Bounds on the magnetization of the extended Hubbard model on a chain with triangles, four-rings, pentagons and four sites per cell at n = 1

Spin-½ electrons move on an infinite one-dimensional lattice with sites A, B, C and D in each cell. Each cell's bonds, with the far end's cell offset in brackets, are of four types:
  α: A–B, A–B(1)
  β: B–C, B–D
  γ: C–D
  δ: C–D(1), D–C(1)
Coordination numbers are 2 for A, and 4 for B, C and D.

  H = Σ_bonds [−t T_ij + V q_i q_j] + Σ_sites (U/2) q_i²,

with T_ij = Σ_σ (c†_iσ c_jσ + h.c.) and q_i = n_i − 1. Here t = 1, V = 1 and U = 1. There is n = 1 electron per site. Let m be twice the total Sᶻ per site, and e(m) the lowest energy per site at that m. How large can m be in a ground state, with and without a field term −b m?

Bounds are rounded outwards (lower ones down, upper ones up), and the lines' intercepts down; a tiny safety margin can shift even round values. Percentages come from the printed numbers, and the percentage of saturation is rounded up.

Lower bounds come from Anderson's argument. In a symmetry-averaged state equivalent terms have equal means, so one cell of H − μ Σ q_i − 2bSᶻ has the same mean as any cluster operator h with the same total coefficient for each type of term. That mean is at least the lowest level of h over all particle numbers, or the sum of these if several clusters share h. The equivalent sites are C ~ D. The coefficients are optimized on the sites A0 B0 C0 D0 (I) and B0 C0 D0 C1 (II), and then on A0 C0 A1 B1 C1 D1 C2, there with T_ij and S_i·S_j allowed on further pairs (S_i the spin at i), in 4 s a point. Sites are named by position, so B1 is site B of cell 1. Upper bounds are from matrix-product states of bond dimension up to 56. The gap between the two is given relative to the energy 1.589 that the lowest trial state gains over uncorrelated sites, filled at random so as to minimize just the on-site terms. These have energy 0.

At m = 1/4, with sites numbered from 1 as listed, the coefficients on four sites, at μ = 0.34 and b = 2.07, round to
  h on I = −2 T_12 − 1.08(T_23 + T_24)/2 − 0.27 T_34 + 0.5 q_1² + 0.5 q_2² − 0.03(q_3² + q_4²)/2 + 2 q_1 q_2 + 1.09(q_2 q_3 + q_2 q_4)/2 + 0.12 q_3 q_4 − 0.34 q_1 − 0.16 q_2 − 0.29(q_3 + q_4)/2 − 4.14 Sᶻ_1 − 4.16 Sᶻ_2 − 0.44(Sᶻ_3 + Sᶻ_4)/2.
  h on II = −0.24 T_12 − 0.68 T_13 − 0.73 T_23 − 2 T_34 − 0.01 q_2² + 0.87 q_3² + 0.17 q_4² + 0.22 q_1 q_2 + 0.69 q_1 q_3 + 0.88 q_2 q_3 + 2 q_3 q_4 − 0.18 q_1 − 0.25 q_2 − 0.1 q_3 − 0.04 q_4 + 0.02 Sᶻ_1 − 0.1 Sᶻ_2 − 4.56 Sᶻ_3 − 3.18 Sᶻ_4.
With 0, 1, 2, … electrons the lowest levels are about 4.97, −2.51, −4.61, −5.464, −5.467, −5.463, −5.27, −3.64, 3.39 on I; 5.39, −2.55, −4.90, −5.576, −5.580, −5.568, −5.549, −3.50, 4.25 on II. The proved minima give e ≥ [−5.4674 − 5.5798 + 2.07]/4 ≥ −2.245. A separate certificate, not shown, has less rounded coefficients, and its own minima over all particle numbers give −2.242.

At m = 5/6, the coefficients on four sites, at μ = −0.64 and b = 3.48, round to
  h on I = −2 T_12 + 0.5 q_1² − 1.4 q_2² + 2 q_1 q_2 + 0.64 q_1 − 0.17 q_2 − 6.96 Sᶻ_1 − 4.86 Sᶻ_2.
  h on II = −T_12 − T_13 − T_23 − 2 T_34 + 1.9 q_1² − 0.14 q_2² + 1.1 q_3² + 0.04 q_4² + 0.36 q_1 q_2 + 1.64 q_1 q_3 + q_2 q_3 + 2 q_3 q_4 + 0.81 q_1 + 0.48 q_2 + 0.55 q_3 + 0.25 q_4 − 2.1 Sᶻ_1 − 2.55 Sᶻ_2 − 6.98 Sᶻ_3 − 4.39 Sᶻ_4.
The levels are about 0.63, −5.908, −5.912, −5.915, −5.915, −5.915, −5.915, −5.915, 1.57 on I; 5.81, −3.93, −7.04, −8.006, −8.010, −7.47, −5.40, −0.72, 9.99 on II. The proved minima give e ≥ [−5.9149 − 8.0101 + 3.48 × 10/3]/4 ≥ −0.582. A separate certificate with less rounded coefficients gives −0.580.

The table's other lower bounds, including all those on 7 sites, come from separate certificates that are not shown. Unless stated otherwise, what follows uses the better lower bound in each row. Full polarization is m = 1. Each certificate holds at every m, as a line of slope b below e(m).
m | lower bound, 4 sites | lower bound, 7 sites | upper bound | gap | the better bound's line
0 | −2.520 | −1.840 | −1.589 | 16% | −1.84
1/4 | −2.242 | −1.792 | −1.468 | 20% | −1.96 + 0.672m
1/2 | −1.655 | −1.433 | −1.104 | 21% | −2.462 + 2.057m
2/3 | −1.160 | −1.053 | −0.825 | 14% | −2.698 + 2.467m
3/4 | −0.870 | −0.829 | −0.659 | 11% | −3.314 + 3.313m
5/6 | −0.580 | −0.553 | −0.472 | 5.1% | −3.314 + 3.313m
The fully polarized state is a single product state, with e(1) = 0 exactly.

Without a field, no line may lie above a trial energy at the ground state's m. Here the state with m = 0 reaches −1.589, so m ≤ (−1.589 + 2.462)/2.057 ≤ 0.43. That is 43% of saturation at most. By convexity and spin reversal e(0) is the minimum, so full polarization costs at least 0.000 + 1.589 = 1.589 and at most 0.000 + 1.840 = 1.84 per site. To beat the state with m = 5/6, saturation needs b ≥ (0.000 + 0.472)/(1/6) ≥ 2.832.

In a field, m minimizes e − bm. A line a + sm and a trial value Φ of e − bm then require a + (s − b)m ≤ Φ.
  At b = 0.7 the state with m = 1/4 reaches −1.643, so m ≤ (−1.643 + 2.698)/(2.467 − 0.7) ≤ 0.60.
  At b = 1.3 the state with m = 1/4 reaches −1.793, so m ≤ (−1.793 + 3.314)/(3.313 − 1.3) ≤ 0.76.
  At b = 2 the state with m = 3/4 reaches −2.159, so m ≥ (−2.159 + 1.840)/(0 − 2) ≥ 0.15 and m ≤ (−2.159 + 3.314)/(3.313 − 2) ≤ 0.88.
  At b = 2.7 the state with m = 5/6 reaches −2.722, so m ≥ (−2.722 + 2.462)/(2.057 − 2.7) ≥ 0.40 and m ≤ (−2.722 + 3.314)/(3.313 − 2.7) ≤ 0.97.

Convexity also brackets the field that holds a given m between chords (lower limits under 0.01 are left out):
  m = 1/4: b ≤ (−0.472 + 1.792)/(7/12) ≤ 2.27
  m = 1/2: b ≥ (−1.433 + 1.589)/0.5 ≥ 0.31 and b ≤ (0.000 + 1.433)/0.5 ≤ 2.87
  m = 2/3: b ≥ (−1.053 + 1.468)/(5/12) ≥ 0.99 and b ≤ (0.000 + 1.053)/(1/3) ≤ 3.16
  m = 3/4: b ≥ (−0.829 + 1.468)/0.5 ≥ 1.27 and b ≤ (0.000 + 0.829)/0.25 ≤ 3.32
  m = 5/6: b ≥ (−0.553 + 1.104)/(1/3) ≥ 1.65 and b ≤ (0.000 + 0.553)/(1/6) ≤ 3.32